Free energy of a spin-1/2 Heisenberg cluster on a 2×4 patch of the triangular lattice

Quantum spins a, b, c, d, e, f, g, h of size 1/2 have H = ΣJ S·S′ = a·b + a·e + a·f + b·c + b·f + b·g + c·d + c·g + c·h + d·h + e·f + f·g + g·h. With ħ and Boltzmann's constant 1, bound F = −T ln Z at T = 1.

Bounds are rounded outwards (lower ones down, upper ones up), and the gaps between them come from the printed numbers.

There are 2⁸ = 256 states. With X = S(S + 1) = 3/4, the means mₙ of Hⁿ over them are m₁ = 0, m₂ = ΣJ²XX′/3 = (13×(3/4)²)/3 = 39/16 and, with six triangles, abf, aef, bcg, bfg, cdh and cgh, m₃ = (2/3)ΣΠ(JX) − ΣJ³XX′/6 = (2/3)(6×27/64) − (117/16)/6 = 15/32. Exact integer traces give the next ones as 3645/256, 1695/256, 458259/4096, 600957/8192.

Adding angular momenta, b·(a + c + f + g) ≥ −3/2, (a·e + a·f + e·f) ≥ −3/4, (c·d + c·h + d·h) ≥ −3/4 and g·(c + f + h) ≥ −5/4, so H ≥ −17/4. Parallel spins give the ceiling 13/4.

Z/256 is the mean over the spectrum of φ(x) = exp(−x), whose derivatives alternate in sign. A Gauss, Radau or Lobatto rule replaces the spectrum by a few weighted nodes with the same first K moments. It fixes none, one or both of those two ends as nodes, and the others are the roots of an orthogonal polynomial. By Hermite's remainder it overestimates Z if it has a node at −17/4, and otherwise underestimates it.
K = 2: Radau gives (39/328) φ(−17/4) + (289/328) φ(39/68) ≈ 8.336 + 0.497, so F ≥ −7.724.
   Radau gives (13/16) φ(−3/4) + (3/16) φ(13/4) ≈ 1.720 + 0.007, so F ≤ −6.091.
K = 3: Lobatto gives (39/727) φ(−17/4) + 0.8123 φ(−93/364) + (171/1276) φ(13/4) ≈ 3.761 + 1.049 + 0.005, so F ≥ −7.117.
   Gauss, from the roots of 208x² − 40x − 507, gives 0.5307 φ((5 − 2√1654)/52) + 0.4693 φ((5 + 2√1654)/52) ≈ 2.304 + 0.089, so F ≤ −6.417.
K = 4: Radau, from the roots of 13680x² − 14536x − 26517, gives 0.02418 φ(−17/4) + 0.6274 φ(−0.9589) + 0.3484 φ(2.021) ≈ 1.695 + 1.637 + 0.046, so F ≥ −6.763.
   Radau, from the roots of 3120x² + 3952x − 4191, gives 0.3398 φ(−1.954) + 0.5781 φ(0.6874) + 0.08205 φ(13/4) ≈ 2.398 + 0.291 + 0.003, so F ≤ −6.535.
K = 5: Lobatto, from the roots of 141472x² + 74084x − 216891, gives 0.01113 φ(−17/4) + 0.435076 φ(−1.52740) + 0.4844 φ(1.004) + 0.06944 φ(13/4) ≈ 0.7803 + 2.0040 + 0.1775 + 0.0027, so F ≥ −6.632.
   Gauss, from the roots of 18208x³ − 6080x² − 105190x + 6285, gives 0.23015 φ(−2.2737) + 0.57799 φ(0.05958) + 0.19186 φ(2.548) ≈ 2.236 + 0.545 + 0.015, so F ≤ −6.573.
K = 6: Radau, from the roots of x³ − 1.2881x² − 4.7633x + 2.1947, gives 0.0061377 φ(−17/4) + 0.32078 φ(−1.8755) + 0.52585 φ(0.4277) + 0.14723 φ(2.736) ≈ 0.430 + 2.093 + 0.343 + 0.010, so F ≥ −6.602.
   Radau, from the roots of x³ + 1.70313x² − 3.19687x − 2.39113, gives 0.140926 φ(−2.58250) + 0.4827 φ(−0.6182) + 0.3200 φ(1.498) + 0.05638 φ(13/4) ≈ 1.864 + 0.896 + 0.072 + 0.002, so F ≤ −6.586.

Twenty traces took 0.03 s. Gaps are relative to −T ln 256 − F, which is 1.05 at the last row's midpoint, and K = 11 is skipped.
K | F ≥ | F ≤ | gap
6 | −6.602 | −6.586 | 1.5%
7 | −6.5928 | −6.5898 | 0.29%
8 | −6.59119 | −6.59061 | 0.055%
9 | −6.590856 | −6.590759 | 0.0092%
10 | −6.590810 | −6.590792 | 0.0017%
12 | −6.59079909 | −6.59079873 | 3.4×10⁻⁵%
For the lower bound at K = 6, the bond-by-bond floor −39/4 gives −6.741, and the floor −3.69 from a certified diagonalization gives −6.598.

The susceptibility has χT = tr M²e^(−H/T)/Z, with M = ΣSᶻ. The same rules bound that trace, on the spectrum weighted by M², and it is divided by the opposite bound on Z. The mean of M² over all states is ΣX/3 = 2, that of M²H is (2/9)ΣJXX′ = 13/8, and higher powers of H give 97/16, 1525/128, 2761/64, 225253/2048. With K = 12:
T | F ≥ | F ≤ | χT ≥ | χT ≤
4 | −22.479 | −22.478 | 1.632 | 1.633
2 | −11.665 | −11.664 | 1.341 | 1.342
1 | −6.591 | −6.590 | 0.946 | 0.947
1/2 | −4.471 | −4.469 | 0.548 | 0.550
1/4 | −3.83 | −3.77 | 0.17 | 0.24